Two-sided bounds on the four lowest ¹S levels of Ar¹⁶⁺

Two electrons move in continuous space around a fixed nucleus of charge 18. In atomic units,
H = p₁²/2 + p₂²/2 − 18/r₁ − 18/r₂ + 1/r₁₂.
The ¹S sector has L = 0, even parity and symmetry in the positions of 1 and 2. Its continuum starts at E∞ = −162, the 1s energy of Ar¹⁷⁺. Enclose its lowest levels E₁ ≤ E₂ ≤ E₃ ≤ E₄, relative to the binding energies Bₖ = E∞ − Eₖ.

Bounds and the final ranges are rounded outwards (lower ends down, upper ends up). Gaps, shortfalls and percentages in the text come from the printed numbers, unless stated otherwise.

Dropping the repulsion. Removing the positive term 1/r₁₂ lowers every level and leaves the hydrogenic energies −162/n₁² − 162/n₂², of which those with both particles above 1s lie in the continuum. So E₁ ≥ −324.00 (1s²), E₂ ≥ −202.50 (1s2s), E₃ ≥ −180.00 (1s3s), E₄ ≥ −172.13 (1s4s) and E₅ ≥ −168.48 (1s5s). These products are symmetrized. The radial functions begin 1s ∝ exp(−18r), 2s ∝ (1 − 9r) exp(−9r), 3s ∝ (1 − 12r + 24r²) exp(−6r) and 4s ∝ (1 − 13.5r + 40.5r² − 30.4r³) exp(−4.5r).

Bazley's projection. Part of the repulsion can be put back: summed over the lowest j of these states, Cauchy–Schwarz gives 1/r₁₂ ≥ Σ |m⟩(D⁻¹)ₘₙ⟨n| with Dₘₙ = ⟨m|r₁₂|n⟩. For 1s², 1s2s, 1s3s and 1s4s,
D ≈ [0.122, −0.0354, −0.0149, −0.00891; −0.0354, 0.343, −0.101, −0.0427; −0.0149, −0.101, 0.755, −0.210; −0.00891, −0.0427, −0.210, 1.34],
D⁻¹ ≈ [8.54, 1.00, 0.342, 0.142; 1.00, 3.19, 0.498, 0.186; 0.342, 0.498, 1.47, 0.248; 0.142, 0.186, 0.248, 0.792],
whose diagonal keeps 76%, 76%, 78% and 73% of their mean repulsions 11.3, 4.17, 1.89 and 1.08. Adding such a matrix, unrounded, to the j energies and diagonalizing gives the bounds below, for some of the j tried. States left out keep their energies, and are named in brackets where they set a bound.
j | up to | E₁ ≥ | E₂ ≥ | E₃ ≥ | E₄ ≥ | E₅ ≥
1 | 1s² | −315.78 | −202.50 (1s2s) | −180.00 (1s3s) | −172.13 (1s4s) | −168.48 (1s5s)
2 | 1s2s | −315.53 | −199.49 | −180.00 (1s3s) | −172.13 (1s4s) | −168.48 (1s5s)
4 | 1s4s | −315.44 | −199.32 | −178.53 | −171.33 | −168.48 (1s5s)
5 | 1s5s | −315.43 | −199.30 | −178.51 | −171.28 | −167.96
6 | 1s6s | −315.42 | −199.29 | −178.50 | −171.27 | −167.93
16 | 1s16s | −315.41 | −199.27 | −178.48 | −171.24 | −167.91

Temple and Lehmann. Take the bound on E₅ as ρ = −167.91. No level lies between E₄ and ρ, so (H − E₄)(H + 167.91) ≥ 0. Any ψ with ⟨H⟩ < −167.91 and variance σ² then gives E₄ ≥ ⟨H⟩ − σ²/(−167.91 − ⟨H⟩). Temple's bound uses the fourth Rayleigh–Ritz function, and Lehmann's the function that maximizes the right-hand side, among
ψ = P(Ω) exp(−18r₁ − 4.2r₂) + P(Ω − 2) exp(−21r₁ − 21r₂) + (1 ↔ 2),
where each P(n) is any polynomial of degree n in r₁, r₂, r₁₂ (absent for n < 0). For φ = exp(−18r₁ − 4.2r₂), with θᵢ the angle at particle i,
Hφ/φ ≈ −170.82 − 13.8/r₂ + 1/r₁₂,
[H, r₁₂]φ/φ ≈ −2/r₁₂ + 18 cos θ₁ + 4.2 cos θ₂,
so a factor 1 + 0.5r₁₂ cancels φ's pole at r₁₂ = 0. The table gives the Ritz upper bound, that function's variance, the two lower bounds, and the gap from Lehmann to Ritz.
Ω | terms | Ritz | σ² | Temple | Lehmann | gap/B₄ | seconds
1 | 4 | −9.3 | 86100 | – | – | – | 0.01
2 | 11 | −137.1 | 29500 | – | – | – | 0.03
3 | 23 | −171.070 | 0.814 | −171.33 | −171.121 | 0.0056 | 0.07
4 | 42 | −171.0736 | 0.0489 | −171.090 | −171.0809 | 8.0e-4 | 0.2
5 | 69 | −171.07369 | 0.00898 | −171.0766 | −171.0751 | 1.6e-4 | 0.4
7 | 154 | −171.073696 | 7.78e-4 | −171.07395 | −171.07382 | 1.4e-5 | 2
9 | 290 | −171.073696 | 1.73e-4 | −171.073751 | −171.073721 | 2.8e-6 | 7
Up to Ω = 2 the Ritz value exceeds −167.91, so no lower bound is given. At Ω = 3, by the unrounded values, Lehmann gives up about 7.7e-4 in ⟨H⟩ to cut σ² from 0.814 to 0.159. Interval arithmetic certifies −171.073721 ≤ E₄ ≤ −171.073696, and the upper bound gives the scale B₄ ≈ 9.074.

A certificate of 11 terms:
ψ = (1 − 13.24r₂ − 0.1441r₁₂ + 38.35r₂² + 0.2186r₁₂² − 27.4r₂³ − 0.1444r₂r₁₂²) exp(−18r₁ − 4.2r₂) + (0.1064 + 0.6754r₁₂ + 5.433r₂r₁₂ − 1.887r₁₂²) exp(−21r₁ − 21r₂) + (1 ↔ 2)
has ⟨H⟩ ≈ −171.0700 and σ² ≈ 0.123. Subtracting 0.123/3.16 gives E₄ ≥ −171.109, which is 0.0039 B₄ short of the upper bound. Refitting without each term in turn, with unrounded coefficients, multiplies the shortfall by 150, 160, 2.1, 180, 1.6, 200, 1.3, 5.9, 7.9, 1.4, 1.8.

Where the slack in E₄ is. By quadrature, each range of the larger distance holds these shares of the Ritz function's probability and variance:
max(r₁, r₂) | probability at Ω = 5 | σ² at Ω = 3 | σ² at Ω = 5
below 0.03 | < 0.1% | 26.6% | 18.7%
0.03 to 0.2 | 1.4% | 65.0% | 59.1%
0.2 to 1 | 15.4% | 6.8% | 20.5%
1 to 4 | 83.2% | 1.6% | 1.7%
above 4 | < 0.1% | < 0.1% | < 0.1%

Level 3. The lower bound on E₄, rounded down, now serves as ρ = −171.08, with
ψ = P(Ω) exp(−18r₁ − 7.4r₂) + P(Ω − 2) exp(−27r₁ − 27r₂) + (1 ↔ 2). Its first term has Hφ/φ ≈ −189.38 − 10.6/r₂ + 1/r₁₂.
Ω | terms | Ritz | σ² | Temple | Lehmann | gap/B₃ | seconds
1 | 4 | −28 | 49800 | – | – | – | 0.02
2 | 11 | −175.58 | 774 | −348 | −199 | 1.5 | 0.04
3 | 23 | −178.00 | 61.2 | −186.9 | −178.41 | 0.025 | 0.08
4 | 42 | −178.147 | 5.13 | −178.88 | −178.167 | 0.0012 | 0.2
5 | 69 | −178.15438 | 0.193 | −178.182 | −178.15537 | 6.1e-5 | 0.5
7 | 154 | −178.1545899 | 5.92e-4 | −178.154674 | −178.154619 | 1.8e-6 | 2
9 | 290 | −178.1545901 | 7.43e-5 | −178.154601 | −178.1545948 | 2.9e-7 | 7
Up to Ω = 1 the Ritz value exceeds −171.08, so no lower bound is given. At Ω = 3, by the unrounded values, Lehmann gives up about 0.14 in ⟨H⟩ to cut σ² from 61.2 to 3.62. So −178.1545948 ≤ E₃ ≤ −178.1545901, and the upper bound gives the scale B₃ ≈ 16.15.

A certificate of 10 terms:
ψ = (1 − 10.35r₂ + 10.21r₂² − 0.7584r₂r₁₂ + 1.571r₂²r₁₂ + 53.99r₂⁴) exp(−18r₁ − 7.4r₂) + (−0.4876r₂ + 0.4785r₁₂ + 12.33r₂r₁₂ − 2.72r₁₂²) exp(−27r₁ − 27r₂) + (1 ↔ 2)
has ⟨H⟩ ≈ −178.1073 and σ² ≈ 0.659. Subtracting 0.659/7.0273 gives E₃ ≥ −178.202, which is 0.0029 B₃ short of the upper bound. Refitted without each term in turn, the shortfall grows by factors of 180, 150, 30, 2.0, 1.6, 420, 1.3, 3.1, 2.5, 1.6.

What mattered for E₃. With the space at Ω = 5 restricted in one way at a time, the unrounded bounds lie this far from the unrounded Ritz value at Ω = 9, in units of B₃:
restriction | terms | Ritz above | Lehmann below
full space | 69 | 1.3e-5 | 4.8e-5
without exp(−27r₁ − 27r₂) | 56 | 4.1e-5 | 7.7e-4
no r₁₂ in P | 27 | 1.4e-4 | 0.019
even powers of r₁₂ in P | 42 | 3.8e-5 | 0.014
P linear in r₁₂ | 46 | 1.6e-5 | 0.0014
P quadratic in r₁₂ | 58 | 1.3e-5 | 1.6e-4
exact cusps for each exponential | 44 | 5.7e-5 | 1.9e-4

Level 2. The lower bound on E₃, rounded down, now serves as ρ = −178.2, with
ψ = P(Ω) exp(−18r₁ − 11r₂) + P(Ω − 2) exp(−35r₁ − 35r₂) + (1 ↔ 2). Its first term has Hφ/φ ≈ −222.5 − 7/r₂ + 1/r₁₂.
Ω | terms | Ritz | σ² | Temple | Lehmann | gap/B₂ | seconds
1 | 4 | −194.7 | 679 | −236 | −228 | 0.91 | 0.02
2 | 11 | −198.30 | 81.4 | −202.4 | −198.72 | 0.012 | 0.04
3 | 23 | −198.436 | 4.333 | −198.66 | −198.461 | 6.9e-4 | 0.08
4 | 42 | −198.44106 | 0.157 | −198.4489 | −198.4440 | 8.1e-5 | 0.2
5 | 69 | −198.44115 | 0.0177 | −198.44203 | −198.44155 | 1.1e-5 | 0.5
7 | 154 | −198.441155 | 4.32e-4 | −198.441177 | −198.441166 | 3.0e-7 | 2
At Ω = 2, by the unrounded values, Lehmann gives up about 0.16 in ⟨H⟩ to cut σ² from 81.4 to 11.5. So −198.441166 ≤ E₂ ≤ −198.441155, and the upper bound gives the scale B₂ ≈ 36.44.

A certificate of 9 terms:
ψ = (1 − 6.6r₂ − 0.2r₁ + 0.34r₁₂ − 17r₂² − 1.4r₁₂² − 20r₂²r₁₂ + 11r₂r₁₂² − 65r₂⁴) exp(−18r₁ − 11r₂) + (1 ↔ 2)
has ⟨H⟩ ≈ −198.413 and σ² ≈ 3.04. Subtracting 3.04/20.213 gives E₂ ≥ −198.57, which is 0.0035 B₂ short of the upper bound. Refitted without each term in turn, the shortfall grows by factors of 100, 49, 1.7, 4.5, 13, 1.9, 2.0, 1.9, 3.1.

Lehmann's bound on E₂ at Ω = 5, with other proved values of ρ, each rounded down, and its shortfall from the upper bound −198.441155:
level that ρ bounds, and how | ρ | E₂ ≥ | shortfall/B₂
E₃, no repulsion | −180 | −198.44160 | 1.2e-5
E₃, Bazley, j = 16 | −178.5 | −198.44156 | 1.1e-5
E₃, as above | −178.2 | −198.44155 | 1.1e-5
Lehmann's method can also skip a level. Bazley gives E₄ ≥ −171.3, and if (H − E)(H + 171.3) is negative on a two-dimensional space, then two levels lie in between, so E₂ > E. At Ω = 5 that gives E₂ ≥ −198.44145, and cuts the shortfall from 1.1e-5 to 8.1e-6 B₂.
Taking E∞ for ρ, as if no level lay between, would return −178, which exceeds the upper bound and is false.

Level 1. The lower bound on E₂, rounded down, now serves as ρ = −199, with
ψ = P(Ω) exp(−18r₁ − 23r₂) + P(Ω − 2) exp(−51r₁ − 51r₂) + (1 ↔ 2). Its first term has Hφ/φ ≈ −426.5 + 5/r₂ + 1/r₁₂.
Ω | terms | Ritz | σ² | Temple | Lehmann | gap/B₁ | seconds
0 | 1 | −304 | 7400 | −375 | −375 | 0.47 | 0.01
1 | 4 | −312.69 | 305 | −315.4 | −313.41 | 0.0048 | 0.01
2 | 11 | −312.905 | 7.20 | −312.969 | −312.919 | 9.3e-5 | 0.04
3 | 23 | −312.9071 | 0.379 | −312.9105 | −312.9088 | 1.1e-5 | 0.08
5 | 69 | −312.907185 | 0.0102 | −312.907275 | −312.907233 | 3.2e-7 | 0.5
7 | 154 | −312.90718606 | 2.34e-4 | −312.9071882 | −312.9071872 | 7.6e-9 | 2
At Ω = 2, by the unrounded values, Lehmann gives up about 0.010 in ⟨H⟩ to cut σ² from 7.20 to 2.68. So −312.9071872 ≤ E₁ ≤ −312.90718606, and the upper bound gives the scale B₁ ≈ 150.9.

A certificate of 8 terms:
ψ = (1 + 1.95r₂ + 3.13r₁ + 0.405r₁₂ + 13.6r₁r₂ + 3.88r₂r₁₂ − 1.59r₁₂² + 40.5r₁r₂²) exp(−18r₁ − 23r₂) + (1 ↔ 2)
has ⟨H⟩ ≈ −312.90631 and σ² ≈ 0.890. Subtracting 0.890/113.90631 gives E₁ ≥ −312.9142, which is 4.6e-5 B₁ short of the upper bound. Refitted without each term in turn, the shortfall grows by factors of 7900, 9.1, 43, 17, 9.1, 5.0, 7.7, 5.5.

Uncertified moments of three trial functions for E₁, where a cusp is the mean logarithmic slope of ψ at contact:
function | Ritz, Ω = 2 | Lehmann, Ω = 2 | Ritz, Ω = 7
⟨r₁⟩ = ⟨r₂⟩ | 0.08508 | 0.08456 | 0.08511
⟨r₁₂⟩ | 0.1247 | 0.1239 | 0.1248
⟨1/r₁₂⟩ | 10.94 | 10.99 | 10.94
cusp in r₁ (Kato's value: −18) | −17.99 | −18.01 | −18.00
cusp in r₁₂ (Kato's value: 0.5) | 0.389 | 0.449 | 0.499

Larger spaces. Extra terms can go into a higher degree, or into tighter exponentials. With each ρ unchanged:
level | added to ψ | Ω | terms | Ritz | Lehmann | gap/Bₖ | seconds
E₁ | none | 11 | 489 | −312.907186076 | −312.907186102 | 1.7e-10 | 20
E₁ | P(Ω − 3) exp(−150r₁ − 150r₂) | 10 | 451 | −312.9071860765 | −312.9071860777 | 8.0e-12 | 20
E₁ | P(Ω − 3) exp(−150r₁ − 150r₂) + P(Ω − 4) exp(−460r₁ − 460r₂) | 12 | 836 | −312.907186076610 | −312.907186076624 | 9.3e-14 | 70
E₂ | none | 11 | 489 | −198.44115534 | −198.44115566 | 8.8e-9 | 30
E₂ | P(Ω − 3) exp(−100r₁ − 100r₂) | 10 | 451 | −198.441155348 | −198.441155360 | 3.3e-10 | 30
E₂ | P(Ω − 3) exp(−100r₁ − 100r₂) + P(Ω − 4) exp(−320r₁ − 320r₂) | 12 | 836 | −198.44115534902 | −198.44115534916 | 3.8e-12 | 100
E₃ | none | 11 | 489 | −178.1545901 | −178.1545915 | 8.7e-8 | 20
E₃ | P(Ω − 3) exp(−81r₁ − 81r₂) | 10 | 451 | −178.154590113 | −178.154590138 | 1.5e-9 | 10
E₃ | P(Ω − 3) exp(−81r₁ − 81r₂) + P(Ω − 4) exp(−240r₁ − 240r₂) | 12 | 836 | −178.15459011383 | −178.15459011413 | 1.9e-11 | 60
E₄ | none | 11 | 489 | −171.0736961 | −171.0737037 | 8.4e-7 | 10
E₄ | P(Ω − 3) exp(−63r₁ − 63r₂) | 10 | 451 | −171.073696197 | −171.073696278 | 8.9e-9 | 10
E₄ | P(Ω − 3) exp(−63r₁ − 63r₂) + P(Ω − 4) exp(−190r₁ − 190r₂) | 12 | 836 | −171.07369619774 | −171.07369619857 | 9.1e-11 | 60
Each level's first gap divided by its second is 21 for E₁, 27 for E₂, 58 for E₃ and 94 for E₄. The best bounds are −312.907186076624 ≤ E₁ ≤ −312.907186076610, −198.44115534916 ≤ E₂ ≤ −198.44115534902, −178.15459011413 ≤ E₃ ≤ −178.15459011383 and −171.07369619857 ≤ E₄ ≤ −171.07369619774.

Bazley's slack. At j = 16, with an eigenvector of about 1.00 1s² − 0.0090 1s2s − 0.0028 1s3s − 0.0014 1s4s + …, the bound E₁ ≥ −315.41 falls short of the best upper bound by 0.017 B₁. By the unrounded bounds, adding the single state 2s² recovers 0.13% of the shortfall, 2p² 0.44%, 2s3s 0.028%, 2p3p 0.14%, 3s² 0.0022% and 3p² 0.015%. These gains needn't add, and these states together recover 1.2%.

What follows. Far out, the outer electron feels −17/r, so B = 144.5/ν² defines an effective quantum number ν. One unit of energy is about 27.211 eV, and the approximate values come from the lower ends. The last 3 columns show how far each lower bound falls short of the best upper one, divided by that level's scale.
k | Bₖ | ≈ Bₖ in eV | ν | no repulsion | Bazley | Lehmann
1 | 150.907186076610 to 150.907186076624 | 4110 | 0.978 to 0.979 | 0.074 | 0.017 | 9.3e-14
2 | 36.44115534902 to 36.44115534916 | 992 | 1.9913 to 1.9914 | 0.11 | 0.023 | 3.8e-12
3 | 16.15459011383 to 16.15459011413 | 440 | 2.9907 to 2.9908 | 0.11 | 0.020 | 1.9e-11
4 | 9.07369619774 to 9.07369619857 | 247 | 3.9906 to 3.9907 | 0.12 | 0.018 | 9.1e-11